The lowest S level of three bosons on a centre of charge 9, from its neighbours in Z

Three identical spinless bosons of unit mass and charge −1 move around a fixed charge Z = 9. In the continuum and in atomic units, H = Σᵢ(pᵢ²/2 − 9/rᵢ) + Σᵢ<ⱼ 1/rᵢⱼ. The sector S has L = 0 and even parity, with multiplets at E₁ ≤ E₂ ≤ …. Separate calculations give lower bounds on E₁ for two other values of the attracting charge Z, and for each a trial state with kinetic energy at most T, ⟨Σ1/rᵢ⟩ at least A and repulsion at most B:
Z | E₁ ≥ | T | A | B
6 | −43.55163 | 43.55162 | 16.12563 | 9.65057
10 | −132.05327 | 132.05324 | 28.12525 | 17.14612
What do these prove about E₁ at Z = 9, with no new integrals?

Bounds are rounded outwards (lower ones down, upper ones up), with square roots rounded up and E₁/Z² down. Gaps come from the printed bounds.

E₁ is a minimum over states, so each row gives an upper bound T − 9A + B. Shrinking all lengths by s makes that s²T − s(9A − B), whose least value is −(9A − B)²/(4T).
From Z = 6: 9A − B = 135.48010, so E₁ ≤ −91.92848 as it stands, and E₁ ≤ −105.36265 at s ≈ 1.5554.
From Z = 10: 9A − B = 235.98113, so E₁ ≤ −103.92789 as it stands, and E₁ ≤ −105.42545 at s ≈ 0.8935.

Without repulsion the sector begins with 1s³ at −121.5, so E₁ ≥ −(3/2)Z² ≥ −121.5. Gaps below are measured from −105.42545, relative to the 16.07455 between these two.

1. In lengths 1/Z, H/Z² has a unit attracting charge and a positive repulsion of strength 1/Z. So E₁/Z² can only rise as Z falls, and E₁ ≥ (9/10)² × (−132.05327) ≥ −106.96315, a gap of 9.6%.
2. A minimum of linear functions of Z is concave, and lies above its chords. As 9 = (1/4)·6 + (3/4)·10, E₁ ≥ (1/4)(−43.55163) + (3/4)(−132.05327) ≥ −109.92786, a gap of 28%. Even −(3/2)Z² alone would lose (3/2) × 3 × 1 = 4.50 to this chord, against the 4.50 lost here.
3. Likewise E₁/Z² is concave in 1/Z. As 1/9 = (1/6)/6 + (5/6)/10, E₁ ≥ 81[(1/6)(−1.20976750) + (5/6)(−1.32053270)] ≥ −105.46782, a gap of 0.26%.
4. By the dilation above, √(−E₁) is a maximum of the linear functions (ZA − B)/(2√T), so it's convex in Z. Then √(−E₁) ≤ (1/4) × 6.5993659 + (3/4) × 11.4914434, and E₁ ≥ −105.44054, a gap of 0.094%.
5. Its slope never exceeds the limit √(3/2), so Z = 6 alone gives √(−E₁) ≤ 6.5993659 + 3 × 1.2247449, and E₁ ≥ −105.54687, a gap of 0.76%.

Thus −105.44054 ≤ E₁ ≤ −105.42545, by step 4. Uncertified, an interpolation of separate variational energies at Z = 4, 6, 10 and 18 gives E₁ ≈ −105.42796, and step 4 with those energies as inputs gives −105.44051. So of the gap of 0.01509, about 0.00251 is in the borrowed trial state, 0.01255 in the chord and 0.00003 in the given lower bounds.